Inner projections for two particles in a three-dimensional trap, with softened dipolar repulsion

Two particles in ℝ³ have H = ½(p₁² + p₂² + r₁² + r₂²) + V in oscillator units, with V = 10/(8 + r³) at distance r. E is the lowest level with relative angular momentum 0 (as for bosons) and an unexcited centre of mass.

Bounds are rounded outwards (lower ones down, upper ones up). Gaps come from the printed numbers.

Write the state as f(r) times the free exp(−r²/4). On f, H = 3 + K + V, and means ⟨…⟩ have the weight r² exp(−r²/2). Here Krᵏ = k rᵏ − k(k + 1) rᵏ⁻², so Kr² = −6 + 2r² and Kr³ = −12r + 3r³. Its levels are 0, 2, 4, … ⟨Krᵏ⟩ = 0 and ⟨r⟩ = μ = 2√(2/π) ≈ 1.595769 give ⟨r²⟩ = 3, ⟨r³⟩ = 4μ, ⟨r⁴⟩ = 15, ⟨r⁵⟩ = 24μ, ⟨r⁶⟩ = 105, ⟨r⁷⟩ = 192μ, ⟨r⁸⟩ = 945 and ⟨r⁹⟩ = 1920μ.

Schwarz's inequality gives V ≥ |g⟩⟨g|/⟨g²/V⟩ for any g. Choosing g = (K − ε)f makes this weaker repulsion solvable: it lifts as many of K's levels above ε as the quadratic form G = ⟨fg⟩ + ⟨g²/V⟩ has negative directions. Try f = 1, with Kf = 0 and 1/V = (8 + r³)/10:
⟨(8 + r³)f²⟩ = ⟨8 + r³⟩ = 8 + 4μ.
So G ≈ 1.4383ε² − ε, negative from 0 to 0.695. Hence E − 3 ≥ 0.695.

At ε = 0.787, one level must be lifted:
f = 1 + 0.11r² − 0.0096r³
g = −1.447 + 0.1152r + 0.13343r² − 0.0212448r³
⟨fg⟩ ≈ ⟨−1.447 + 0.1152r − 0.02574r² + 0.0053184r³ + 0.0135714r⁴ − 0.00361786r⁵ + 0.00020395r⁶⟩ ≈ −1.22001
⟨g²/V⟩ ≈ ⟨1.67505 − 0.266711r − 0.2983r² + 0.283161r³ − 0.0230119r⁴ − 0.041823r⁵ + 0.00958355r⁶ + 0.00129088r⁷ − 0.000566939r⁸ + 0.0000451342r⁹⟩ ≈ 1.21935.
G ≈ −0.00066 < 0, so E − 3 ≥ 0.787. Bazley's projection on 1, 2, 4, 8 and 16 of K's eigenfunctions gives 0.695, 0.7813, 0.78786, 0.788014 and 0.78806288.

Building f from the first n of 1, r², r³, …, with Rayleigh–Ritz in the same, encloses E − 3. Gaps are relative to V's shift of this level, about 0.788.
n | lower | upper | gap | time
2 | 0.7813 | 0.7887 | 0.94% | 7 ms
3 | 0.78755 | 0.78812 | 0.072% | 10 ms
4 | 0.78767 | 0.78809 | 0.053% | 10 ms
6 | 0.788050 | 0.788064 | 0.0018% | 20 ms
8 | 0.7880604 | 0.7880632 | 0.00036% | 30 ms
12 | 0.788063123 | 0.788063145 | 2.8×10⁻⁶% | 80 ms
So 3.788063123 ≤ E ≤ 3.788063145.